Zero-point isotope shift between ¹⁴N³²S⁻ and ¹⁴N³⁴S⁻

The ³Σ⁻ state of ¹⁴N³²S⁻, not rotating and with electron spin ignored, is modelled in cm⁻¹ on the whole line by

H = −5.60881 d²/dx² + V, V = 38500y² − 2500y³ + 4500y⁴ − 800y⁵, y = 1 − e⁻ˣ < 1.

Here x = 1.8(r − 1.59) for a bond length r in Å, and the reduced mass 9.73803 u gives the kinetic coefficient K = 5.60881. V was fitted to B3LYP/def2-TZVPPD energies from 1.38 to 1.96 Å (rms error 6 cm⁻¹ about its unrounded minimum) and made to keep a single well outside that range; the rounded numbers define H.

For ¹⁴N³⁴S⁻ (reduced mass 9.91547 u) V is the same and K = 5.50843. With E(K) the lowest eigenvalue, bound Δ = E(5.60881) − E(5.50843), and the rms spread of r in ¹⁴N³²S⁻. All claims are about this model, not about experiment.

Bounds, including derived ones and any figure marked "at least", are rounded outwards (lower ones down, upper ones up). Percentages of Δ come from the printed bounds, and ⟨V⟩ is the printed upper bound less the kinetic energy.

Sturm's theorem gives V ≥ 38133y², a Morse curve, so at each K used below

E(K) ≥ √(38133K) − K/4.

This is 461.07 for ¹⁴N³²S⁻ and 456.93 for ¹⁴N³⁴S⁻. The state exp(−px − be⁻ˣ) has kinetic energy Kp/2. For ¹⁴N³²S⁻, p = 82.45 and b = 83 give 231.2232 and ⟨V⟩ ≈ 232.4520, so E ≤ 463.6752, with energy variance 10.94. For ¹⁴N³⁴S⁻, p = 83.25 and b = 83.8 give 229.2884 and ⟨V⟩ ≈ 230.2279, so E ≤ 459.5163, with energy variance 10.32. From V ≥ 38000y², the next levels are at least 1372.3 and 1360.1. Temple's inequality subtracts 10.94/908.62 and 10.32/900.58, leaving the lower bounds 463.6630 and 459.5048.

Subtracting gives 1.5 ≤ Δ ≤ 6.8 with the Morse bound. But H is linear in K, so E(K) is concave, and the slope Δ/0.10038 lies between those of chords reaching a distance h further out on either side, to fictitious masses. Errors in E are then multiplied by 0.10038/h, while curvature costs more as h grows. With h = 0.8, the Morse formula gives E(6.40881) ≥ 492.75 and E(4.70843) ≥ 422.55, so

(492.75 − 463.6752)/0.8 ≤ Δ/0.10038 ≤ (459.5163 − 422.55)/0.8, or 3.64 ≤ Δ ≤ 4.64.

The table repeats this with three grades of bound on E, each also calculated at the fictitious masses. The last multiplies the trial state by a sextic in y (6 ms per mass), which gives [463.6715899, 463.6715901] and [459.5128515, 459.5128516] for the two real ones.

Δ from | Morse | Temple | Temple, 7 functions
subtraction | [1.5, 6.8] | [4.146, 4.171] | [4.1587383, 4.1587386]
h = 3 | [3.5, 5.1] | [3.6, 5.0] | [3.6, 5.0]
h = 0.8 | [3.64, 4.64] | [3.99, 4.35] | [4.00, 4.35]
h = 0.2 | [2.7, 5.5] | [4.09, 4.23] | [4.10, 4.22]
h = 0.06 | [−0.3, 8.5] | [4.108, 4.209] | [4.128, 4.190]
h = 0.01 | [−23, 31] | [4.02, 4.30] | [4.138, 4.180]

With the Morse bound, chords at h = 0.8 narrow the width from 127% of Δ to 24%. With Temple's, subtraction (0.60% of Δ) beats the best chords (2.4%, at h = 0.06). With 7 functions, subtraction (7.2×10⁻⁶% of Δ) beats the best chords (1.0%, at h = 0.01). The table's best ends give 4.1587383 ≤ Δ ≤ 4.1587386 cm⁻¹. The harmonic rule √38500·(√5.60881 − √5.50843) = 4.17704 is too high by at least 0.018; less the Morse term 0.10038/4 it is 4.15195, too low by at least 0.0067.

The slope dE/dK is ⟨−d²/dx²⟩. Chords to K = 5.60881 ± 0.006, with 11 functions, put it between 41.2318 and 41.2541, so Heisenberg's inequality gives Var x ≥ 1/(4·41.2541). In the other direction, the sum rule Σₙ(Eₙ − E₀)|x₀ₙ|² = 5.60881 gives Var x ≤ 5.60881/(E₁ − E₀). From V ≥ 38300(y − 0.0007)² − 2, E₂ ≥ 2278, and Lehmann's method with 10 functions proves E₁ − E₀ ≥ 918.932. Dividing by the scale 1.8 Å⁻¹, the rms spread of r in ¹⁴N³²S⁻ lies in [4.324, 4.341] pm. A grid solution has 4.333 pm, with 0.69% of the sum rule beyond n = 1 (both uncertified). The harmonic value 4.31584 pm is too low by at least 0.0081 pm.

Gaps and ratios use the printed bounds unless stated. Intermediate decimals and uncertified values are each rounded from full precision, but the Morse term is subtracted from the harmonic rule as printed.